Weighted clusters for the spin-1/2 XXZ model in a field on the triakis triangular lattice, J = (1, 1), Δ = 0.5, h = 1.2

Spins 1/2 sit on the infinite triakis triangular lattice (the dual of the tiling 3.12²). Its 2D cell has three sites (A, B1, B2), and A(1,0) is A shifted by (1,0) cells. Each cell's nine bonds form two symmetry classes:
class 1, J₁ = 1: A–A(1,0), A–A(0,1), A–A(1,−1) (making a connected net)
class 2, J₂ = 1: A–B1, A–B1(1,0), A–B1(0,1), A–B2, A–B2(−1,0), A–B2(0,−1) (making a connected net)
H = Σ J (SˣᵢSˣⱼ + SʸᵢSʸⱼ + Δ SᶻᵢSᶻⱼ) − h Σ Sᶻᵢ counts each bond once, with Δ = 0.5, h = 1.2 and ħ = 1. Bound the ground-state energy per site, e.

Bounds are rounded outwards (lower ones down, upper ones up), and the levels in the term-by-term sum down; a tiny safety margin can shift even round values. Unless stated otherwise, gaps and percentages come from the printed numbers.

Let t₁, t₂ be the means of ⟨SˣSˣ + SʸSʸ⟩ over each class, z₁, z₂ those of ⟨SᶻSᶻ⟩ over each class and m(A), m(B) those of ⟨Sᶻ⟩ over each letter's sites. Then e = t₁ + 2t₂ + 0.5 z₁ + z₂ − 0.4 m(A) − 0.8 m(B). Let each bond take the field 0.1 |J| from an A site and 0.4 |J| from a B site. One bond splits by its total Sᶻ, with levels −0.625, 0.375, 0.025, 0.225 in class 1; −0.125 ± √0.2725, −0.125, 0.375 in class 2. Term by term, e ≥ −0.625 − 2 × 0.6471 = −1.9192.

Any state bounds e from above. These repeat a unit along the given cell vectors, perhaps with commuting or disjoint gates on top, so that interval arithmetic can evaluate them on the infinite lattice.
optimized unit | repeated by | e ≤
nine unentangled spins | (1,1) (1,−2) | −0.5274
nine spins with 27 commuting gates exp(−iθSᶻSᶻ), one a bond, in local axes | (1,1) (1,−2) | −0.6085
one 15-site cluster | (2,−3) (1,1) | −0.5924
one 15-site cluster joined by three 4-site gates | (2,−3) (1,1) | −0.6143

For Anderson's cluster bound, spread one cell's total couplings, 3 for t₁, 6 for t₂, 1.5 for z₁, 3 for z₂, −1.2 for m(A) and −2.4 for m(B), over the matching terms in a cluster, to make an operator W. Averaged over its symmetry copies, ⟨W⟩ = 3e in the ground state, so e ≥ λ/3 for its lowest eigenvalue λ. The weights can be tuned, and other terms added with weights that cancel over equivalent places, since neither changes that average. These are six of 50 clusters tried with tuned weights, each the best trade-off of bound and simplicity in its size range, except V, picked as a weaker contrast:
I, B1 with its three neighbours and one further site: B1, A, A(−1,0), A(0,−1), A(−1,−1)
II, a class-2 bond with five of its eleven neighbours: A, B1, B2, A(−1,0), A(0,−1), A(1,0), A(0,1)
III, B1 with its three neighbours and five further sites: B1, A, A(−1,0), A(0,−1), B2(−1,−1), B2(−1,0), B2(0,−1), A(1,−1), A(−1,1)
IV, B1 with its three neighbours and eight further sites: B1, A, A(−1,0), A(0,−1), B2(−1,0), B2(0,−1), A(1,−1), A(−1,1), A(1,0), A(0,1), B1(1,0), B1(0,1)
V, a class-1 triangle with nine of its 22 neighbours: A, A(1,0), A(0,1), B1(1,0), B1(0,1), B1(1,1), A(1,1), A(1,−1), A(−1,1), B1, B1(2,0), B1(0,2)
VI, A with its twelve neighbours: A, A(1,0), A(−1,0), A(0,1), A(0,−1), A(1,−1), A(−1,1), B1, B2, B1(1,0), B1(0,1), B2(−1,0), B2(0,−1)

The table has certified lower bounds on e, with the number of free weights in brackets. The gap is from a row's best bound to the best trial state's energy, relative to that energy's magnitude, 0.6143.
cluster | sites | bonds by class | equal weights | tuned weights | added pair terms | added three-site terms | gap | seconds
I | 5 | 5+3 | −0.8516 | −0.7372 (8) | none free | −0.7280 (17) | 19% | 0.2
II | 7 | 6+6 | −0.7603 | −0.7178 (5) | none free | −0.7177 (10) | 17% | 0.8
III | 9 | 7+11 | −0.8000 | −0.6977 (20) | −0.6960 (30) | −0.6870 (134) | 12% | 5
IV | 12 | 12+15 | −0.7574 | −0.6731 (31) | −0.6726 (59) | not run | 9.5% | 7
V | 12 | 9+12 | −0.8337 | −0.7047 (8) | −0.7015 (14) | −0.6930 (51) | 13% | 20
VI | 13 | 12+18 | −0.7447 | −0.6660 (5) | none free | not run | 8.4% | 3
On VI, tuned weights close 60% of the gap from −0.7447 and added pair terms none. The 9 sites of III beat the 12 of V by 0.006.

Number the sites of V from 1 to 12. Each row's terms share its weight evenly.
for | terms | equal weight | mean in a ground state of that W | tuned weight
t₁ | 1–2, 1–3, 2–3 | 1 | 0.034 | 1.21
t₁ | 1–8, 1–9, 2–7, 2–8, 3–7, 3–9 | 2 | −0.144 | 1.79
t₂ | 1–4, 1–5, 2–4, 2–6, 3–5, 3–6 | 3 | −0.182 | 3.98
t₂ | 1–10, 2–11, 3–12 | 1.5 | −0.259 | 0.23
t₂ | 4–8, 5–9, 6–7 | 1.5 | 0.061 | 1.79
z₁ | 1–2, 1–3, 2–3 | 0.5 | 0.071 | 0.93
z₁ | 1–8, 1–9, 2–7, 2–8, 3–7, 3–9 | 1 | −0.140 | 0.57
z₂ | 1–4, 1–5, 2–4, 2–6, 3–5, 3–6 | 1.5 | −0.145 | 2.35
z₂ | 1–10, 2–11, 3–12 | 0.75 | −0.175 | 0.1
z₂ | 4–8, 5–9, 6–7 | 0.75 | 0.186 | 0.55
m(A) | 1, 2, 3 | −0.6 | −0.262 | −0.89
m(A) | 7, 8, 9 | −0.6 | 0.444 | −0.31
m(B) | 4, 5, 6 | −1.2 | 0.407 | −2.39
m(B) | 10, 11, 12 | −1.2 | 0.411 | −0.01
Equal weights let t₂ be −0.259 on 1–10 but 0.061 on the equivalent 4–8. Tuning gives these two terms the weights 0.077 and 0.60, and both means become −0.116 in a mixture of the tuned W's lowest states. For total Sᶻ = −1, 0, 1, 2, 3, W's lowest levels are −2.0895, −2.1038, −2.1142, −2.1137, −2.0782, and no other sector goes below the least of them. With these rounded weights, interval Cholesky factorization proves W ≥ −2.1142, so e ≥ −0.7048. The table's −0.7047 comes from a separate certificate, with the weights tuned to seven decimals.

That optimum still tells apart operators that the lattice makes equivalent. Added terms equalize the sets (a), (b) and (c) in turn, each the best of up to four tried, using three of the six further free weights.
set | added terms | mean just before its turn | weight
(a) | Sᶻ₁Sᶻ₁₁, Sᶻ₁Sᶻ₁₂, Sᶻ₂Sᶻ₁₀, Sᶻ₂Sᶻ₁₂, Sᶻ₃Sᶻ₁₀, Sᶻ₃Sᶻ₁₁ | −0.023 | 0.56
(a) | Sᶻ₄Sᶻ₇, Sᶻ₅Sᶻ₇, Sᶻ₅Sᶻ₈, Sᶻ₆Sᶻ₈, Sᶻ₄Sᶻ₉, Sᶻ₆Sᶻ₉ | −0.033 | −0.56
(b) | SˣSˣ + SʸSʸ on 4–5, 4–6, 5–6 | 0.029 | 0.26
(b) | SˣSˣ + SʸSʸ on 4–10, 4–11, 5–10, 5–12, 6–11, 6–12 | 0.007 | −0.26
(c) | Sᶻ₄Sᶻ₆, Sᶻ₄Sᶻ₅, Sᶻ₅Sᶻ₆ | 0.143 | −0.7
(c) | Sᶻ₄Sᶻ₁₁, Sᶻ₅Sᶻ₁₂, Sᶻ₆Sᶻ₁₁, Sᶻ₄Sᶻ₁₀, Sᶻ₅Sᶻ₁₀, Sᶻ₆Sᶻ₁₂ | 0.149 | 0.7
The 14 earlier weights are now 1.11, 1.89, 4.02, 0.13, 1.85, 1.24, 0.26, 2.38, 0.42, 0.2, −1.17, −0.03, −2.18, −0.22. With this rounding, W ≥ −2.1050, so e ≥ −0.7017, a gain of 0.0031. With unrounded weights, the three steps bring 42.6%, 32.9% and 24.5% of the gain. The table's −0.7015 comes from a separate certificate, with all 14 free weights tuned to seven decimals.

The best lower bound is the table's entry for VI with tuned weights, whose certificate isn't printed. So −0.6660 ≤ e ≤ −0.6143, which is 0.0869 to 0.1386 below the unentangled state's −0.5274.
uncertified mean | optimum of cluster VI | best trial state | difference × coefficient in e
t₁ | −0.0912 | −0.0631 | 0.0281
t₂ | −0.0944 | −0.0925 | 0.0038
z₁ | −0.0494 | −0.0118 | 0.0188
z₂ | −0.0530 | −0.0534 | −0.0004
m(A) | −0.0800 | −0.0891 | 0.0036
m(B) | 0.4252 | 0.4283 | −0.0025
The last column adds up to 0.0514, which differs from cluster VI's gap of 0.0517 owing to rounding.

Retuning cluster IV, without added terms, at other values of h gives these bounds, beside some of its uncertified means:
h | e ≥ | m(A) | m(B)
0.45 | −0.5137 | −0.12 | 0.30
0.7 | −0.5584 | −0.12 | 0.36
0.95 | −0.6129 | −0.10 | 0.40
1.45 | −0.7370 | −0.07 | 0.43
1.7 | −0.8047 | −0.04 | 0.44
2.2 | −0.9556 | 0.04 | 0.47
Used as a trial state at another h, the original ground state has energy e + (−(1/3)m(A) − (2/3)m(B))(h − 1.2), which can't be below that row's bound. Since e ≤ −0.6143, h = 2.2 gives (1/3)m(A) + (2/3)m(B) ≤ (−0.9556 + 0.6143)/(−1) ≤ 0.342 and h = 0.45 gives (1/3)m(A) + (2/3)m(B) ≥ (−0.5137 + 0.6143)/0.75 ≥ 0.134.